Six protons in the 0h11/2 shell with an attraction in J = 8 pairs alone: bounds on the lowest I = 0 level

Six protons occupy one j = 11/2 orbit, a finite basis of 12 states. In MeV,
H = −n₈,
where n_J counts the pairs of angular momentum J = 0, 2, …, 10. The lowest level thus has as many J = 8 pairs as its quantum numbers permit. Bound E, the lowest of the three levels with total spin I = 0.

After allowing for any numerical error, bounds are rounded outwards (lower ones down, upper ones up), and the certificate's collected terms down. Gaps and percentages come from the printed numbers.

⟨H⟩ depends only on the mean n_J ≥ 0, so minimizing it under any conditions that every state obeys bounds E from below. There are 6·5/2 = 15 pairs, so E ≥ 15·(−1) = −15. Written as a sum over pairs, I² fixes X = 6 n₂ + 20 n₄ + 42 n₆ + 72 n₈ + 110 n₁₀ at I(I + 1) + 6·4·j(j + 1) = 858. These sum rules give −11.92, at n₀ = 37/12 and n₈ = 143/12.

The square of the rank-k multipole operator (k = 2, …, 11) can't be negative. Recoupled into pairs, it is G_k = 6 + 2 Σ R_k(J) n_J ≥ 0, with R_k(J) = −12{11/2 11/2 J; 11/2 11/2 k} (a 6j symbol). With v particles unpaired (the seniority), the quasi-spin Casimir gives n₀ = (6 − v)(8 − v)/24. The levels divide into 1 with v = 0, 1 with v = 4 and 1 with v = 6, so n₀ ≤ 2.

Of these 11 inequalities the minimum violates five. Each step imposes the violated one that raises the bound most. Only the closest runners-up are named, and bounds come from the unrounded minima.
1. G₇ = 6 − (461890 n₀ − 204782 n₂ + 127585 n₄ − 114855 n₆ + 182055 n₈ + 27775 n₁₀)/230945 is −9.56 there. Imposing G₇ ≥ 0 gives E ≥ −11.46, at n₂ ≈ 3.43, n₈ ≈ 11.45 and n₁₀ ≈ 0.117. In its place, G₃ (which was −1.3) would give −11.78, n₀ ≤ 2 would give −11.82 and G₉ (which was −2.1) would give −11.85.
2. G₈ = 6 + (4862 n₀ − 2482 n₂ + 1921 n₄ − 1335 n₆ − 1173 n₈ − 77 n₁₀)/2431 is −3.03 there. Imposing G₈ ≥ 0 gives E ≥ −9.51, at n₂ ≈ 0.702, n₄ ≈ 1.45, n₆ ≈ 3.35 and n₈ ≈ 9.50. In its place, G₆ (which was −2.1) would give −10.81 and G₂ (which was −0.52) would give −11.14.
3. G₂ = 6 + (10010 n₀ + 7562 n₂ + 2690 n₄ − 2590 n₆ − 5110 n₈ − 550 n₁₀)/5005 is −3.6 there. Imposing G₂ ≥ 0 gives E ≥ −9.38, at n₂ ≈ 2.17, n₄ ≈ 1.62, n₆ ≈ 0.940, n₈ ≈ 9.37 and n₁₀ ≈ 0.893.
4. G₆ = 6 + (4862 n₀ − 1258 n₂ − 425 n₄ + 1203 n₆ − 1335 n₈ − 803 n₁₀)/2431 is −0.38 there. Imposing G₆ ≥ 0 gives E ≥ −9.33, at n₀ ≈ 0.1073, n₂ ≈ 2.138, n₄ ≈ 1.411, n₆ ≈ 1.123, n₈ ≈ 9.328 and n₁₀ ≈ 0.8922.
Now all 11 hold. For a certificate, subtract the conditions with rounded multipliers, collect terms, and give all 15 pairs the lowest coefficient:
H ≥ H − 0.743 G₇ − 0.603 G₈ − 0.106 G₂ − 0.114 G₆ − 0.0029 (X − 858)
≥ −6.9078 − 0.1600 n₀ − 0.1618 n₂ − 0.1611 n₄ − 0.1618 n₆ − 0.1614 n₈ − 0.1613 n₁₀
≥ −6.9078 − 15·0.1618 ≥ −9.34. The unrounded certificate, which isn't printed, proves the stronger −9.33.
Leaving out one group at a time, the linear program falls to −11.64 without the odd-rank G_k and to −11.46 without the even-rank G_k, and can spare seniority.

Trial states in this sector bound E from above. The one of seniority 0, with n_J ≈ 2.00, 1.00, 1.80, 2.60, 3.40, 4.20, gives E ≤ −3.39. One of greatest G₂, with n_J ≈ 1.79, 0.77, 2.89, 2.35, 2.50, 4.70, gives E ≤ −2.49. The best I = 0 vector in 58 determinants (9 ms), with n_J ≈ 0.65, 1.79, 0.99, 2.40, 7.43, 1.74, gives E ≤ −7.4341. The best vector's excess of 1.9059 MeV over −9.34 comes from the certificate's terms (multiplier times value in the unrounded state), led by 0.603·1.29 for G₈ (41%), 0.743·0.867 for G₇ (34%), 0.114·2.73 for G₆ (16%) and 0.106·1.51 for G₂ (8%). The other 1% is rounding and smaller terms.

For O of the form a†a†a† (T1) or a†a†a (T2), the three-body terms of O†O + OO† ≥ 0 cancel, which leaves 28 matrix conditions on the n_J, of size ≤ 6. Step 4 violates 20, above all T2 at rank 9/2. That one implies 280 n₀ + 21 n₂ + 86 n₄ + 84 n₆ − 63 n₈ + 3 n₁₀ ≥ 0, where step 4 has −294, and this cut alone gives −8.62. With all 28, a minimum (uncertified) has n_J ≈ 0.65, 1.80, 0.98, 2.39, 7.44, 1.74.
conditions | E ≥ | gap | time
sum rules | −11.92 | 126% | <1 ms
linear program | −9.33 | 53% | <1 ms
+ T1 | −7.51 | 2.1% | 20 ms
+ T2 | −7.4391 | 0.14% | 40 ms
Gaps to the upper bound are shares of the 3.5705 MeV of binding below −3.8636, the mean energy of all states. So −7.4391 ≤ E ≤ −7.4341 MeV, with the lower bound from the T2 row, whose own certificate isn't printed.

Adding ⟨H⟩ ≤ −7.43 and extremizing each n_J encloses its mean in the true lowest state.
J | linear program | + T1, T2
0 | 0.00 to 1.39 | 0.59 to 0.71
2 | 0.76 to 3.36 | 1.77 to 1.82
4 | 0.00 to 3.19 | 0.89 to 1.08
6 | 0.00 to 4.09 | 2.37 to 2.43
8 | 7.43 to 9.33 | 7.43 to 7.44
10 | 0.88 to 2.45 | 1.73 to 1.76
An average state has n₀ = 5/22, so the lowest one has at least 2.5 times as many J = 0 pairs.